Entropy of multiple bonds with restricted valence on the square lattice

Each edge of the infinite square lattice has a bond order from 0 to 3, and the four orders at a vertex must sum to 2, 3 or 4. All such assignments have weight 1. Bound κ = lim Z^(1/N), where Z sums these weights on a rectangle of N vertices, with the outgoing edges free. The entropy per vertex is ln κ.

Bounds are rounded outwards (lower ones down, upper ones up), and the gaps between them come from the printed numbers.

Let λₙ and μₙ be the growth factors of Z per row on an open strip and on a cylinder, with rows of n vertices. Building Z column by column instead uses a matrix S that is symmetric, because the weights are mirror symmetric. Rayleigh's principle for S, with half of a strip as trial vector, gives κ^(n−m) ≥ λₙ/λₘ for even m < n, and tr Sⁿ gives κⁿ ≤ μₙ for even n (Calkin–Wilf).

Each growth factor is the top eigenvalue of a transfer matrix T, in which a row stands for the n edges that lead to the next. Rows equivalent under spatial symmetry form one class. Entry (i, j) sums the weights of all rows of class j that can follow one of class i. Rows that are forbidden, or that nothing can follow, are left out.

With no vertices a row is one free edge, so λ₀ = 4.
Strip of 1, on 0, 1, 2, 3: T = [10 9 6 3; 9 6 3 1; 6 3 1 0; 3 1 0 0] has the characteristic factor x² − 20x + 1, so λ₁ = 10 + 3√11 ≈ 19.950.
Strip of 2, on 00, 01, 02, 03, 11, 12, 13, 22, 23, 33: T = [26 46 30 14 23 34 18 14 16 5; 23 38 24 11 17 23 11 8 8 2; 15 24 16 8 9 11 5 3 2 0; 7 11 8 5 3 3 2 0 0 0; 23 34 18 6 14 16 6 5 4 1; 17 23 11 3 8 8 2 2 1 0; 9 11 5 2 3 2 1 0 0 0; 14 16 6 0 5 4 0 1 0 0; 8 8 2 0 2 1 0 0 0 0; 5 4 0 0 1 0 0 0 0 0] maps (203, 159, 95, 41, 134, 86, 40, 59, 29, 15) to (24107, 18872, 11296, 4875, 15949, 10263, 4747, 7029, 3440, 1785), so 3440/29 ≤ λ₂ ≤ 10263/86. Numerically, λ₂ ≈ 118.85.
Cylinder of 2, joined both ways round, on 00, 01, 02, 03, 11, 12, 13, 22, 23, 33: T = [10 14 6 0 9 10 4 6 6 3; 7 12 5 2 5 8 3 3 4 1; 3 5 6 3 2 3 3 1 1 0; 0 2 3 3 0 1 1 0 0 0; 9 10 4 0 6 6 2 3 2 1; 5 8 3 1 3 4 1 1 1 0; 2 3 3 1 1 1 1 0 0 0; 6 6 2 0 3 2 0 1 0 0; 3 4 1 0 1 1 0 0 0 0; 3 2 0 0 1 0 0 0 0 0] maps (45, 33, 15, 4, 32, 20, 8, 17, 9, 6) to (1696, 1231, 576, 151, 1198, 748, 298, 651, 334, 233), so 334/9 ≤ μ₂ ≤ 233/6. Numerically, μ₂ ≈ 37.560.

Each eigenvalue lies between a Rayleigh quotient and the largest ratio (Tv)ᵢ/vᵢ of a positive vector (Collatz–Wielandt), and what follows uses those enclosures unrounded, or the exact values. The table takes the best m, and gives the least gap so far in ln κ over the entropy, Δ ≈ 1.77 per vertex. The time at n = 5 includes finding μ₅.
n | m | κ ≥ | κ ≤ | gap/Δ | time
1 | 0 | 4.9874 | – | – | <0.01 s
2 | 0 | 5.4508 | 6.1287 | 6.6% | <0.01 s
3 | 2 | 5.8344 | – | 2.8% | <0.01 s
4 | 2 | 5.8483 | 5.8750 | 0.26% | 0.01 s
5 | 4 | 5.8586 | – | 0.16% | 0.03 s
6 | 4 | 5.8590 | 5.8610 | 0.019% | 0.1 s
7 | 6 | 5.8593 | – | 0.016% | 0.1 s
8 | 6 | 5.85933 | 5.85956 | 0.0022% | 2 s
9 | 8 | 5.85934 | – | 0.0021% | 3 s

Parity matters here: λ₂/λ₁ = 5.957 exceeds κ and μ₃^(1/3) = 5.806 is below κ.

Altogether 5.85934 ≤ κ ≤ 5.85956, so 1.768036 ≤ ln κ ≤ 1.768075. With activities exp(∓0.02/2) for state 3, μ₈ gives κ ≤ 5.85534 and κ ≤ 5.86383. By convexity, with κ ≥ 5.85934, its share ρ of the edges obeys 0.0341 ≤ ρ ≤ 0.0384.